Frustrating spins 3/2 on an elongated triangular pyramid

All 7 sites have spin s = 3/2. H = Σ J Sᵢ·Sⱼ over 12 bonds:
J = 2 on 1–4, 2–5, 3–6
J = 1 on 1–7, 2–7, 3–7
J = x on 1–2, 1–3, 2–3, 4–5, 4–6, 5–6
As x rises from 0, bound the first point x* at which the ground state's total spin changes.

Bounds are rounded outwards (lower ones down, upper ones up), and the intercepts and slopes of the states' lines are rounded up.

Write H = A + xB. For x ≤ 0, Lieb–Mattis applies to the sublattices {1,2,3} and {4,5,6,7}, of spins 3×3/2 = 9/2 and 4×3/2 = 6, so S = 3/2. Let E be the lowest energy with S = 3/2, and F that of the other 10 sectors. Certified diagonalization (0.1 s) gives, at x = 0:
S | multiplets | energy ≥ | slope ⟨B⟩ ≤
1/2 | 210 | −25.493 | 2.883
3/2 | 364 | −27.135 | 7.999
5/2 | 426 | −24.740 | 9.412
7/2 | 400 | −21.684 | 9.888
9/2 | 315 | −17.876 | 10.404
The 6 sectors left out have energy ≥ −13.311.

Split B into solvable pieces, with S(…) summing spins:
  0.5 S(1,2,3)² ≥ 0.5×(1/2)×(3/2) = 0.375
  0.5 S(4,5,6)² ≥ 0.5×(1/2)×(3/2) = 0.375
Subtract the squares' s(s+1) terms, 3×3.75 = 11.25. So B ≥ 0.375 + 0.375 − 11.25 = −10.5. By Weyl, F ≥ −25.493 − 10.5x while E's state at x = 0 gives E ≤ −27.134 + 7.999x, so x* ≥ 1.641/18.499 ≥ 0.0887.

E and F are concave, so they lie above their chords and below their states' lines ⟨A⟩ + x⟨B⟩. The spin holds while one of E's lines is under F's chords, and has changed once one of F's lines is under E's chords.
x = 2: E ≥ −36.675 with line −19.672 − 8.501x, and F ≥ −35.894 (S = 1/2) with line −19.495 − 8.199x.
  −27.134 + 7.999x minus F's chord is −1.641 at 0 and 24.758 at 2, so x* ≥ 2×1.641/26.399 ≥ 0.12.
x = 1: E ≥ −28.899 with line −22.161 − 6.737x, and F ≥ −28.368 (S = 1/2) with line −21.89 − 6.476x.
  −27.134 + 7.999x minus F's chord is −1.641 at 0 and 9.233 at 1, so x* ≥ 1×1.641/10.874 ≥ 0.15.
x = 0.5: E ≥ −26.14 with line −24.37 − 3.536x, and F ≥ −25.733 (S = 1/2) with line −23.954 − 3.555x.
  −27.134 + 7.999x minus F's chord is −1.641 at 0 and 2.5985 at 0.5, so x* ≥ 0.5×1.641/4.2395 ≥ 0.19.
x = 0.2: E ≥ −25.965 with line −26.619 + 3.274x, and F ≥ −25.183 (S = 1/2) with line −25.211 + 0.145x.
  [0, 0.2] is safe: at worst, at 0.2, −25.964 < −25.183.
  [0.2, 0.5] is safe: at worst, where two of E's lines meet at 2.249/6.81, −25.537 < −25.422.
  [0.5, 1] is safe: at worst, where two of E's lines meet at 2.209/3.201, −26.810 < −26.735.
  [1, 2] is safe: at worst, where two of E's lines meet at 2.489/1.764, −31.666 < −31.462.

So S = 3/2 for every x up to 2, and x* is larger, if it exists. Classical spins start to cant near 0.146. Further diagonalization finds a ground state with S = 3/2 at x = 3, 5 and 10.